Three proposed lower bounds for masses 2, 1 and 1 and charges −1, −1/2 and 8

In the 3D continuum (ħ = 1), three particles with masses 2, 1 and 1 and charges −1, −1/2 and 8 have
H = p₁²/4 + p₂²/2 + p₃²/2 + 1/(2r₁₂) − 8/r₁₃ − 4/r₂₃.
E is the bottom of the spectrum at zero total momentum, with no exchange symmetry imposed.
Test these claims.
(a) With reduced masses the bare state is exp(−16r₁₃/3 − 2r₂₃), where ⟨r₁₂⟩ ≤ 0.8132. Bazley's projection gives E ≥ −76/3 + min((1/2)/0.8132, 3).
(b) Give each attracted particle half of p₃²/2, for reduced masses 1 and 2/3, and drop the repulsion: E ≥ −1·8²/2 − (2/3)·4²/2.
(c) With reduced masses 2/3 and 1/2, the cross term p₁·p₂ vanishes for s orbitals and the repulsion is positive, so E ≥ −64/3 − 4.

Final and intermediate bounds are rounded outwards (lower ones down, upper ones up), with their coefficients rounded in the safe direction. Gaps come from the printed bounds.

1. A trial state. Any state's mean energy bounds E from above. Put r₁₂ = x + y, r₁₃ = x + z, r₂₃ = y + z, with volume r₁₂r₁₃r₂₃ dx dy dz. For the weight exp(−αx − βy − γz), let Π = αβγ. In units of 1/Π³, the overlap (the integral of 1) is 2(α + β + γ)(αβ + αγ + βγ) − 4Π, and the integral of 1/r₁₂ is 2α²β² + (α + β + γ)Π. By parts, ψ = e^(−F) has ⟨p²⟩ = ⟨∇²F⟩/2. Take ψ = exp(−r₁₂ − 9r₁₃/2 − r₂₃).
ψ² has (α, β, γ) = (11, 4, 11), Π = 484 and overlap 2·26·209 − 4·484 = 8932. 1/r₁₂ gives 2·44² + 12584 = 16456, 1/r₁₃ gives 2·121² + 12584 = 41866 and 1/r₂₃ gives 2·44² + 12584 = 16456.
Then p₁² gives 16456 + (9/2)·41866 = 204853, p₂² gives 16456 + 16456 = 32912 and p₃² gives (9/2)·41866 + 16456 = 204853. The kinetic energy is (1/4)·204853 + (1/2)·32912 + (1/2)·204853 = 680383/4 and the net attraction is −(1/2)·16456 + 8·41866 + 4·16456 = 392524.
Multiplying the exponents by λ gives ⟨H⟩ ≤ 19.0435λ² − 43.9458λ. At λ ≈ 1.154, E ≤ −43.9458²/(4·19.0435) ≤ −25.352.

2. A bound that holds. Since p₃² = (p₁ + p₂)² = 0.3p₁² − 3p₂²/7 + (10/7)(0.7p₁ + p₂)², the kinetic energy is at least that of masses 5/4 and 7/4 around a fixed centre. Without 1/(2r₁₂) the ground state is exp(−10r₁₃ − 7r₂₃), at −40 − 14 = −54, and the next level is 21/2 higher. The bare ground state has ⟨r₁₂⟩ = 3/20 + 3/14 − (3·10² + 7·10·7 + 3·7²)/(2·17³) ≤ 0.2690, so by Cauchy–Schwarz 1/(2r₁₂) is at least (1/2)/0.2690 times its projector. That lifts this one state and leaves the next level where it is.
E ≥ −54 + min((1/2)/0.2690, 21/2) = −14026/269 ≥ −52.142.

3. The claims.
(a) comes to −24.719 (rounded down), and is false: the trial state lies at least 0.633 below it. That state isn't an eigenfunction without repulsion. The term p₁·p₂ takes both signs, and a correlated state can make it negative.
(b) comes to −37.334 (rounded down), and is sound. The two atoms don't commute, but a sum of operators is at least the sum of their minima.
(c) comes to −25.334 (rounded down), and is false: the trial state lies at least 0.018 below it. The term p₁·p₂ takes both signs, and a correlated state can make it negative.

Result: −37.334 ≤ E ≤ −25.352. Relative to the trial state's total binding, 25.352, the gaps are 106% (Bazley) and 47.3% (claim (b)).